The lowest band of a two-dimensional electron in a reversing magnetic field

H = −∂²/∂x² + (−i∂/∂y − A(x))² + V(x) acts in the continuum plane. The field B = A′ is −2 for x < 0, −0.5 for 0 < x < 2 and 1 for x > 2, and A(0) = 0. V is −0.5 for 0 < x < 2, and otherwise 0. Enclose E, the bottom of the spectrum.

Bounds are rounded outwards (lower ones down, upper ones up), and the least values of G and the parabolas' minima are rounded down. Gaps come from the printed numbers.

Here A = −2x, −½x and x − 3 in turn. For ψ = e^(iky)f(x), the potential for f is (A − k)² + V, with lowest level E(k). The commutator of the two velocities gives H ≥ −B + V ≥ −1. Keeping some kinetic energy, H ≥ −0.99∂²/∂x² − 0.1B + V, a potential with steps 0.2, −0.45 and −0.1 whose spectrum starts above −0.136.

From above, take f = 4 + 3x − x² on −1 < x < 4, and 0 elsewhere.
x | ∫f² | ∫f′² | ∫Af² | ∫A²f²
−1 to 0 | 181/30 | 49/3 | 97/30 | 284/105
0 to 2 | 976/15 | 14/3 | −542/15 | 2608/105
2 to 4 | 496/15 | 62/3 | −68/5 | 1192/105
The best k is ⟨A⟩ ≈ −0.4464, with energy 0.4000 + 0.3734 − 0.1993 − 0.3123 (the last from V), so E ≤ 0.262.

At k = −0.5, for any continuous F, expanding ∫(f′ + Ff)² ≥ 0 bounds E(k) by the least of G = F′ − F² + (A + 0.5)² + V.
x | F | G | least
below 0 | −1.16 + 1.4x | 0.3044 + 1.248x + 2.04x² | 0.113
0 to 0.25 | −1.16 + 1.68x | 0.0844 + 3.3976x − 2.5724x² | 0.084
0.25 to 0.5 | −0.99 + x | −0.2301 + 1.48x − 0.75x² | 0.093
0.5 to 0.75 | −0.87 + 0.76x | −0.2469 + 0.8224x − 0.3276x² | 0.082
0.75 to 1 | −0.78 + 0.64x | −0.2184 + 0.4984x − 0.1596x² | 0.065
1 to 1.25 | −0.74 + 0.6x | −0.1976 + 0.388x − 0.11x² | 0.080
1.25 to 1.5 | −0.69 + 0.56x | −0.1661 + 0.2728x − 0.0636x² | 0.075
1.5 to 1.75 | −0.63 + 0.52x | −0.1269 + 0.1552x − 0.0204x² | 0.060
1.75 to 2 | −0.63 + 0.52x | −0.1269 + 0.1552x − 0.0204x² | 0.082
2 to 2.25 | −0.07 + 0.24x | 6.4851 − 4.9664x + 0.9424x² | 0.081
2.25 to 2.5 | −0.43 + 0.4x | 6.4651 − 4.656x + 0.84x² | 0.075
2.5 to 2.75 | −0.63 + 0.48x | 6.3331 − 4.3952x + 0.7696x² | 0.066
2.75 to 3 | −0.74 + 0.52x | 6.2224 − 4.2304x + 0.7296x² | 0.090
above 3 | −1.58 + 0.8x | 4.5536 − 2.472x + 0.36x² | 0.310
So E(−0.5) ≥ 0.060, against an uncertified estimate of 0.149.

Outside −5 ≤ k ≤ 4, |A − k| ≥ 4 for 0 ≤ x ≤ 2. Any zero of A − k then has 2.5 magnetic lengths of uniform field on each side. Cut out with Neumann ends, that oscillator starts above 0.98|B|, and the potential is higher everywhere else, so E(k) ≥ 0.98. In between, E(k) − k² is a minimum of functions linear in k, so it's concave and lies above its chords. Fine step potentials bound E(k) at each node:
k | E(k) ≥ | parabola below E back to the last node (rounded) | its minimum
−5 | 18.918 | – | –
−1 | 0.373 | k² + 1.3638k + 0.7368 | 0.373 at −1
−0.5 | 0.149 | k² + 1.0520k + 0.4250 | 0.148 at −0.53
−0.4 | 0.153 | k² + 0.9400k + 0.3690 | 0.148 at −0.47
0 | 0.318 | k² + 0.8125k + 0.3180 | 0.153 at −0.4
0.8 | 0.962 | k² + 0.0050k + 0.3180 | 0.318 at 0
2 | 0.999 | k² − 2.7692k + 2.5373 | 0.620 at 1.38
3 | 0.999 | k² − 5.0000k + 6.9990 | 0.749 at 2.50
4 | 0.999 | k² − 7.0000k + 12.9990 | 0.749 at 3.50
The weakest stretch, −0.5 to −0.4, gives E ≥ 0.148.

Finite elements at k = −0.478 give E ≤ 0.148784. Adding nodes where the bound is weakest, with each E(k) bounded to five places:
nodes | weakest k | lower | gap/max abs(B) | seconds
2 | 0.50 | −12 | 6.1 | 0.9
4 | 0.83 | −0.37 | 0.26 | 1
7 | −0.47 | 0.095 | 0.027 | 2
11 | −0.48 | 0.148703 | 4.1e-5 | 4
With 11 nodes, the parabolas stay above the unrounded upper bound outside [−0.5, −0.47], so any minimizing k lies there.

At k = −0.478, ⟨x⟩ ≈ 1.40, ⟨(A − k)²⟩ ≈ 0.155 and E″ ≈ 1.6, and the regions hold 0.0425, 0.7136 and 0.2439 of the state (uncertified). The band dips at least 0.851 below the bulk Landau level 1.